The 3sσ level of NeLi¹²⁺ at R = 1.5 bohr

An electron in ℝ³ has H = −½Δ − 10/r_A − 3/r_B in atomic units, with A and B fixed 1.5 apart. In ξ = (r_A+r_B)/1.5 and η = (r_B−r_A)/1.5, 3sσ has axial angular momentum m = 0, 2 nodes in ξ and no node in η. We enclose the 3sσ eigenvalue E.

Bounds are rounded outwards (lower ones down, upper ones up). Gaps and percentages come from the printed numbers, unless stated otherwise.

At R = 0 the level is the 3s state of charge 13, at −169/18. At large R, 3sσ becomes A's n = 3 parabolic state with n₁ = 2, n₂ = 0, at −50/9.

With E = −(8/9)p², 2r_Ar_B(H−E) splits into
X = −∂(ξ²−1)∂ + p²(ξ²−1) − 19.5ξ on ξ > 1 and Y = −∂(1−η²)∂ + p²(1−η²) − 10.5η on |η| < 1.
Let α be X's third eigenvalue, and β Y's lowest. Both grow with p, and they cancel at the p of 3sσ. So any p and λ with α ≥ λ ≥ −β prove E ≥ −(8/9)p², and the reverse inequalities prove the reverse.

For a lower bound take p = 2.78 and λ = 4.2, and put ν = 19.5/2p = 975/278 and x = 5.56(ξ−1). Expand in Laguerre functions, f = e^(−x/2) Σ cₖLₖ(x). X is the diagonal 11.12(k+1/2) − ν(ν−1) − 19.5, plus D†D with D = x d/dx + x/2 − 697/278. D†D is a sum of squares that link neighbouring k. Dropping the squares that reach k ≥ 4 can only lower X − 4.2. It leaves a diagonal tail ≥ 17.5 and this form, exact in the proof and rounded here:
−26.93c₀² − 15.81c₁² − 4.693c₂² + 6.427c₃² + (2.507c₀ + c₁)² + (1.507c₁ + 2c₂)² + (0.5072c₂ + 3c₃)².
Gaussian elimination, here and below on the exact form, gives the pivots −20.6 (c₀), −12.2 (c₁), 0.307 (c₂), 7.87 (c₃). Each negative one counts an eigenvalue under λ, and with 2 negative pivots, α ≥ 4.2.

On series Σ (2l+1)uₗPₗ(η) of Legendre polynomials, Y + 4.2 has the form Σ [(2l+1)(l²+l−6.3)uₗ² + 10.5(l+1)(uₗ−uₗ₊₁)² + 7.7284(l+1)(l+2)(uₗ−uₗ₊₂)²/(2l+3)]. Dropping the squares that reach l ≥ 6 leaves a tail ≥ 35.7 and this symmetric 6×6 band matrix:
l | diagonal | to l+1 | to l+2 | pivot
0 | 9.352 | −10.5 | −5.152 | 9.35
1 | 27.87 | −21 | −9.274 | 16.1
2 | 69.40 | −31.5 | −13.25 | 22.0
3 | 139.8 | −42 | −17.17 | 34.2
4 | 231.0 | −52.5 | – | 78.3
5 | 330.4 | – | – | 223
With no negative pivot, β ≥ −4.2 and E ≥ −(8/9)(2.78)² ≥ −6.870.

For an upper bound keep every square, but set the coefficients with k ≥ 4 or l ≥ 6 to zero, which can only raise α and β. At p = 2.76, λ = 4.1 and ν = 325/92, X − 4.1 gives
−27.03c₀² − 15.99c₁² − 4.947c₂² + 6.093c₃² + (2.533c₀ + c₁)² + (1.533c₁ + 2c₂)² + (0.5326c₂ + 3c₃)² + (−0.4674c₃)²,
with pivots −20.6 (c₀), −12.3 (c₁), 0.0992 (c₂), −10.4 (c₃), so α < 4.1. Y + 4.1 gives Σ [(2l+1)(l²+l−6.4)uₗ² + 10.5(l+1)(uₗ−uₗ₊₁)² + 7.6176(l+1)(l+2)(uₗ−uₗ₊₂)²/(2l+3)], which is about −12 at (u₀, u₁, u₂, u₃, u₄, u₅) = (18, 13, 7, 3, 1, 0). So β < −4.1 and E < −6.771.

Keeping N Laguerre and L Legendre terms, and tuning p, gives these bounds on E. The spreads are the distances between the two bounds on α, and on β, at the true p.
N | L | α spread | β spread | lower | upper | gap/(−E) | time
0 | 0 | – | – | −10.9 | none | – | 4 ms
4 | 2 | 0.002 | 8 | −8.52 | −6.00 | 37% | 6 ms
4 | 4 | 0.002 | 1 | −7.11 | −6.76 | 5.1% | 6 ms
4 | 6 | 0.002 | 0.02 | −6.8103 | −6.8040 | 0.093% | 6 ms
5 | 8 | 7×10⁻⁵ | 8×10⁻⁵ | −6.804781 | −6.804738 | 0.00063% | 7 ms
6 | 10 | 3×10⁻⁶ | 1×10⁻⁷ | −6.80474858 | −6.80474763 | 1.4×10⁻⁵% | 8 ms
8 | 10 | 2×10⁻⁸ | 1×10⁻⁷ | −6.804748038 | −6.804748003 | 5.1×10⁻⁷% | 9 ms
The first row, with no squares, solves 10p + 9.75/p − 95.0625/p² = 30. With long cuts but one whole group of squares omitted, the bound is −8.19 without D†D (20% too low), −7.57 without p²(1−η²) (11% too low) and −7.45 without 10.5(1−η) (9.5% too low).

Uncertified, the eigenfunctions of X and Y for 3sσ have ⟨ξ⟩ = 1.819, ⟨ξ²⟩ = 3.815, ⟨η⟩ = 0.846 and ⟨η²⟩ = 0.739. So ⟨1/r_A⟩ = (4/3)(1.819 + 0.846)/(3.815 − 0.739) = 1.16, ⟨1/r_B⟩ = (4/3)(1.819 − 0.846)/(3.815 − 0.739) = 0.422. Their unrounded values give ⟨−½Δ⟩ = 6.01 and, by the virial theorem, dE/dR = 0.53.

Changing B's charge at R = 1.5, cuts that reach a gap of 0.01% before rounding give:
Z_B | p | N | L | E
0 | 2.5 | 3 | 7 | [−5.5560, −5.5555]
0.75 | 2.6 | 4 | 8 | [−5.8650, −5.8647]
1.5 | 2.6 | 4 | 8 | [−6.1764, −6.1759]
2.25 | 2.7 | 5 | 7 | [−6.4899, −6.4893]
3 | 2.8 | 5 | 7 | [−6.8052, −6.8047]
3.75 | 2.8 | 5 | 7 | [−7.1225, −7.1220]
4.5 | 2.9 | 4 | 7 | [−7.4420, −7.4412]